A ground-state bootstrap for a spin-½ chain with XYY and ZX terms

Each site n ∈ ℤ has a spin ½, with Pauli matrices Xₙ, Yₙ, Zₙ, and

H = Σₙ [XₙYₙ₊₁Yₙ₊₂ − 0.5 ZₙXₙ₊₁].

Without a trial state, bound ⟨XₙYₙ₊₁Yₙ₊₂⟩ and the energy per site, e, in every translation-invariant ground state.

Bounds are rounded outwards (lower ones down, upper ones up). Widths and percentages come from the printed bounds.

A ground state is stationary and no local operator A can lower its energy, so ⟨[H, A]⟩ = 0 and ⟨A†[H, A]⟩ ≥ 0. Here

[H, Xₙ] = 2i(−0.5YₙXₙ₊₁ − Xₙ₋₂Yₙ₋₁Zₙ − Xₙ₋₁ZₙYₙ₊₁),
[H, Yₙ] = 2i(−0.5Zₙ₋₁Zₙ + 0.5XₙXₙ₊₁ + ZₙYₙ₊₁Yₙ₊₂),
[H, Zₙ] = 2i(0.5Zₙ₋₁Yₙ + Xₙ₋₂Yₙ₋₁Xₙ + Xₙ₋₁XₙYₙ₊₁ − YₙYₙ₊₁Yₙ₊₂).

A semidefinite program over locally translation-invariant density matrices on four spins gives only ⟨XₙYₙ₊₁Yₙ₊₂⟩ ≤ 0.708. Each line adds one equation, or the real part of one inequality, rescaled and with its strings translated to the origin. It was picked for its gain and brevity, from up to 12 violated ones tried at that step. Its value at the previous optimum and the program's new bound follow.
- A = 3Z₂ − iZ₁Y₂: ⟨6Z₁X₂ + 6X₁X₂Z₃ − 31X₁Y₂Y₃ − 6Y₁Z₂Y₃ + 6Z₁Y₃Y₄⟩ ≥ 3 (was −21.92), and now ⟨XₙYₙ₊₁Yₙ₊₂⟩ ≤ 0.302.
- A = X₁Y₂ − Y₁Z₂: ⟨Z₁X₂ − 2X₁X₂Z₃ − 5X₁Y₂Y₃ − 2Z₁Y₃Y₄⟩ ≥ 0 (was −4.37), and now ⟨XₙYₙ₊₁Yₙ₊₂⟩ ≤ 0.092.
- A = 2X₁Z₂ + Y₁Y₂: ⟨Z₁X₂ − 14X₁Y₂Y₃ + 4Y₁Z₂Y₃ − 4Z₁Y₃Y₄⟩ ≥ 0 (was −4.04), and now ⟨XₙYₙ₊₁Yₙ₊₂⟩ ≤ 0.056.
- A = X₁Z₂: ⟨X₁Y₂Y₃⟩ ≤ 0 (was 0.06), and now ⟨XₙYₙ₊₁Yₙ₊₂⟩ ≤ 0.001.

Starting afresh from e ≤ 1.001:
- A = Z₂ − 2iZ₁Y₂: ⟨13Z₁X₂ + 8X₁X₂Z₃ − 38X₁Y₂Y₃ − 8Y₁Z₂Y₃ + 8Z₁Y₃Y₄⟩ ≥ 4 (was −47.33), and now e ≤ 0.199.
- A = X₁Y₂ − 2Y₁Z₂: ⟨5Z₁X₂ − 8X₁X₂Z₃ − 22X₁Y₂Y₃ − 8Z₁Y₃Y₄⟩ ≥ 0 (was −18.72), and now e ≤ 0.104.
- A = X₁ + 2iY₁X₂: ⟨13Z₁X₂ + 8X₁X₂Z₃ − 12X₁Y₂Y₃⟩ ≥ 4 (was −5.15), and now e ≤ 0.021.
No short condition was found that clearly improves ⟨XₙYₙ₊₁Yₙ₊₂⟩ ≥ −0.708.

The state may be averaged over complex conjugation, which settles many equations. With the remaining ones that fit the window (for single strings A within it), and the inequalities of all A on k adjacent spins, the bounds are as follows. Widths are those of e, relative to the estimate |e| ≈ 0.77798 from the trial state below.

spins | k | equations | ⟨XₙYₙ₊₁Yₙ₊₂⟩ | e | width / |e| | time
3 | 1 | 2 | −1 to 0.118 | −1.354 to 0.001 | 174% | 0.06 s
4 | 2 | 8 | −0.708 to 0.001 | −1.001 to −0.188 | 105% | 0.1 s
5 | 3 | 32 | −0.576 to −0.304 | −0.8400 to −0.511 | 42% | 0.9 s
6 | 3 | 129 | −0.558 to −0.310 | −0.829 to −0.516 | 40% | 24 s

A matrix-product state of bond dimension 32 has ⟨XₙYₙ₊₁Yₙ₊₂⟩ = −0.4839 and proves e ≤ −0.77798. On five spins:

conditions | ⟨XₙYₙ₊₁Yₙ₊₂⟩
equations only | −0.578 to 0.578
equations, k = 1 | −0.578 to 0.109
equations, k = 2 | −0.578 to 0.001
equations, k = 3 | −0.576 to −0.304
e ≤ −0.77798 only | −0.567 to −0.448
equations, k = 3, e ≤ −0.77798 | −0.565 to −0.459

The interval from commutators, of width 0.272, is 2.3 times wider than the one from the trial energy, of width 0.119. On five spins positivity alone gives e ≥ −0.8566, and commutators raise that to −0.8400, closing about 21% of its gap to −0.77798. Without a trial state, the best bounds are −0.558 ≤ ⟨XₙYₙ₊₁Yₙ₊₂⟩ ≤ −0.310 and −0.829 ≤ e ≤ −0.516. They come from the first table's row for six spins. The programs' certificates are not printed.